An infinite flat honeycomb sheet of TlSb, with a cell of 8.9 bohr and model ions

The sheet has two axes of 8.9 bohr at 120°, and each cell holds Tl at (1/3, 2/3, 0) and Sb at (2/3, 1/3, 0), given as two fractions of those axes and a height z in bohr. The atoms are clamped model ions, with Z = 3, r_c = 1.15 for Tl, and Z = 5, r_c = 1.05 for Sb. They repel as point charges, and attract an electron by −Z[erf(2r/r_c + 2) + erf(2r/r_c − 2)]/2r. Electrons, N = 8 per cell, move in all of three-dimensional space with kinetic energy p²/2 and repulsion 1/r (atomic units). Bound the ground-state energy per cell, e, in the limit of large periodic supercells.

Bounds are rounded outwards (lower ones down, upper ones up). Gaps and percentages come from the printed numbers.

From below. Replace the repulsion by erf(r/s)/r with s = 2, which is smaller and has a positive Fourier transform. Its energy then lies above its tangent at any reference charge (Onsager). Neutralize each ion by Gaussian clouds ∝ exp(−r²/w²), with the charges Tl 1.6 (w = 2.6) + 1.4 (w = 2.7); Sb 5 (w = 2). The electrons become independent, and a cloud of charge q adds q erf(r/√(w² + s²))/r to its ion's potential, which makes it short-ranged:

r | 0.6 | 1 | 2 | 4 | 6
Tl | 0.57 | −0.078 | −0.56 | −0.066 | −0.0053
Sb | 1.0 | −0.32 | −0.78 | −0.057 | −0.0022

The constants per cell are −N/(s√π) = −2.257 for the electrons' self-energy, −5.268 for the clouds', and 0.543 from the leftover repulsions Σqq′ erfc(d/√(w² + w′² + s²))/d between sites at distance d. They come from these pairs, at unrounded d:

pair | d | number per cell | energy
Tl–Sb | 5.138 | 3 | 0.531
Tl–Tl | 8.900 | 3 | 0.009
Sb–Sb | 8.900 | 3 | 0.002
others | – | – | 0.0008

Neumann walls can only lower the levels, so cut space at a centred slab of thickness 12. Outside it the potential exceeds −0.0076, so nothing there lies below the Fermi level, −0.125. Each screened ion's potential is negative from the walls on, so adding its mirror images lowers the potential inside and makes it periodic. Those bands are certified with 1434 cosine and plane waves, where a Schur complement for the others costs 0.0019, and on 81 k-points, where concavity in k costs 0.011. With both allowances they sum to at least −2.176, and the occupied ones, with all but the farthest waves' part of that complement, are:

band | parity | near k = 0 | sampled range | electrons | energy
1 | even in z | −0.474 | −0.474 to −0.447 | 2 | −0.915
2 | even in z | −0.181 | −0.305 to −0.181 | 2 | −0.557
3 | even in z | −0.181 | −0.232 to −0.181 | 2 | −0.412
4 | odd in z | −0.163 | −0.163 to −0.125 | 1.98 | −0.277
5 | even in z | −0.145 | −0.145 to −0.0009 | 0.02 | −0.004
The energies total −2.165. Concavity, the farthest waves and rounding take off another 0.011.

From above. Take Bloch orbitals that vanish on the walls (1313 waves, periodic parts frozen around each of 25 k-points). Confining the electric field to the slab can only raise its energy (Thomson), which bounds the electrostatics by an Ewald sum over mirror images, whose cores only repel. The freezing damps exchange at separation r by no more than a factor 1 − (r/21)², and what lies beyond is negative and dropped.

trial state | kinetic | ions and Hartree ≤ | exchange ≤ | e ≤ | time
unpolarized | 2.355 | −7.924 | −1.799 | −7.36 | 5 s

The lower bound depends on the clouds as follows, each with its own s. The sums list the three constants in the order above, and gaps are relative to the trial state's exchange energy.

clouds | s | constants + bands | e ≥ | gap to −7.36, over 1.799 | time
points (w = 0) | 2.8 | −1.612 − 6.851 + 0.083 − 1.645 | −10.03 | 148% | 2 s
Tl 3 (w = 2.7); Sb 5 (w = 2) | 2 | −2.257 − 5.250 + 0.567 − 2.216 | −9.16 | 100% | 3 s
Tl 1.6 (w = 2.6) + 1.4 (w = 2.7); Sb 5 (w = 2) | 2 | −2.257 − 5.268 + 0.543 − 2.176 | −9.16 | 100% | 3 s

At fixed clouds, s trades two losses, measured here in the best trial state: the dropped repulsion erfc(r/s)/r, mirror images included, and the energy of the density's fluctuations about its mean.

s | dropped repulsion | fluctuations | constants + bands | e ≥
0.9 | 0.157 | 3.35 | −5.015 − 6.071 + 0.306 − 0.484 | −11.27
1.4 | 0.384 | 1.71 | −3.224 − 5.740 + 0.388 − 0.999 | −9.58
2 | 0.783 | 0.923 | −2.257 − 5.268 + 0.543 − 2.176 | −9.16
2.5 | 1.20 | 0.610 | −1.805 − 4.865 + 0.728 − 3.402 | −9.35
3 | 1.68 | 0.429 | −1.505 − 4.479 + 0.964 − 4.738 | −9.76

The walls can also be moved in. The spreads are the electrons' uncertified rms z.

slab | potential outside ≥ | e ≥ (Neumann) | spread | e ≤ (Dirichlet) | spread
7 | −0.24 | −9.48 | some at the floor | −7.01 | 1.30
10 | −0.033 | −9.18 | 1.60 | −7.33 | 1.54
12 | −0.0076 | −9.16 | 1.58 | −7.36 | 1.60

So −9.16 ≤ e ≤ −7.36, a gap of 0.225 per electron. Per cell it is 100% of the trial exchange energy and 24% of the upper bound's size. Narrowing the slab to 7 costs 0.32 below and 0.35 above, and there the proved floor outside, which is not sharp, limits the Fermi level. At s = 2 the two losses make up 43.5% and 51.3% of the gap, and the band sum's allowances 0.7%, which leaves 4.5% for the rest.